A Delsarte–Yudin test of orthogonal simplices with 9 and 9 vertices as a ground state of exp(−4r²) on S¹⁵

N = 18 classical particles lie on the unit sphere in ℝ¹⁶, and r is the chord between two. The energy E sums exp(−4r²) over all 153 pairs, and E₀ is its minimum. The candidate is the vertices of regular simplices of 9 and 9 points, centred at 0 in mutually orthogonal subspaces.

Bounds are rounded outwards (lower ones down, upper ones up). Unlike other decimals, differences from a bound (also as percentages) use its printed value.

The simplices contain 72 pairs with inner product −1/8, and the other 81 pairs are orthogonal.

With t = x·y = 1 − r²/2, a pair has f(t) = exp(8t − 8). The zonal polynomials of S¹⁵ are P₁ = t, P₂ = (16t² − 1)/15, P₃ = (6t³ − t)/5, … Decimals are calculated from unrounded values, and then rounded.
t | partners n | f | P₂ | P₃
−1/8 | 8 | 0.00012341 | −1/20 | 29/1280
0 | 9 | 0.00033546 | −1/15 | 0
So E/N = ½ Σ n f = 0.0020032. The candidate's structure factors S_k = 1 + Σ n P_k are S₁ = 0, S₂ = 0, S₃ = 189/160, so it's a 2-design. Any configuration's S_k are sums of squares, and for h = Σ c_k P_k,
2E/N = 18c₀ − h(1) + Σ n (f − h) + Σ_(k≥1) c_k S_k.
A bound needs h ≤ f and c₁, c₂, … ≥ 0.

Interpolating f at its own −1/8, −1/8, 0, 0 gives Newton coefficients 0.00012341, 0.00098728, 0.0056732, 0.017801, and h = 0.00096817 + 0.0056505 P₁ + 0.0094906 P₂ + 0.014834 P₃. It proves E₀/N ≥ −0.006759, and misses the candidate by (c₃S₃)/2 ≈ 0.00876.

In an ideal 2-design, the 17 partners would have Σt = −1, Σt² = 1/8. Radau quadrature puts them at −1 and the root of 128t + 7, that is at −1, −0.0547, with weights 0.07, 16.93. Let h touch f nearby. The divided differences of f at −1, −1/15, −1/15 are
order 0: 1.1254×10⁻⁷, 0.0001968, 0.0001968
order 1: 0.00021073, 0.0015744
order 2: 0.0014611
Newton's products expand as
t + 1 = 1 + P₁
(t + 1)(t + 1/15) = 31/240 + (16/15) P₁ + (15/16) P₂
So h = 0.00039957 + 0.0017692 P₁ + 0.0013697 P₂. The slack f − h = (t + 1)(t + 1/15)² f⁽³⁾(ξ)/6 is nonnegative, like every derivative of f. Hence E₀/N ≥ (18c₀ − h(1))/2 ≈ (18 × 0.00039957 − 0.0035385)/2, and
0.001826 ≤ E₀/N ≤ 0.002004.

These bounds differ by 0.000178, which is 8.9% of the upper bound. Of the slack, 30.6% comes from t = −1/8 and 69.4% from t = 0. The candidate is not a ground state: numerical descent reaches a verified E/N ≤ 0.001909, which is below the candidate's E/N by 9.42×10⁻⁵, or 53% of the gap. So 0.001826 ≤ E₀/N ≤ 0.001909.

Lower degrees give 0.00178 (degree 1, contacts at −0.059).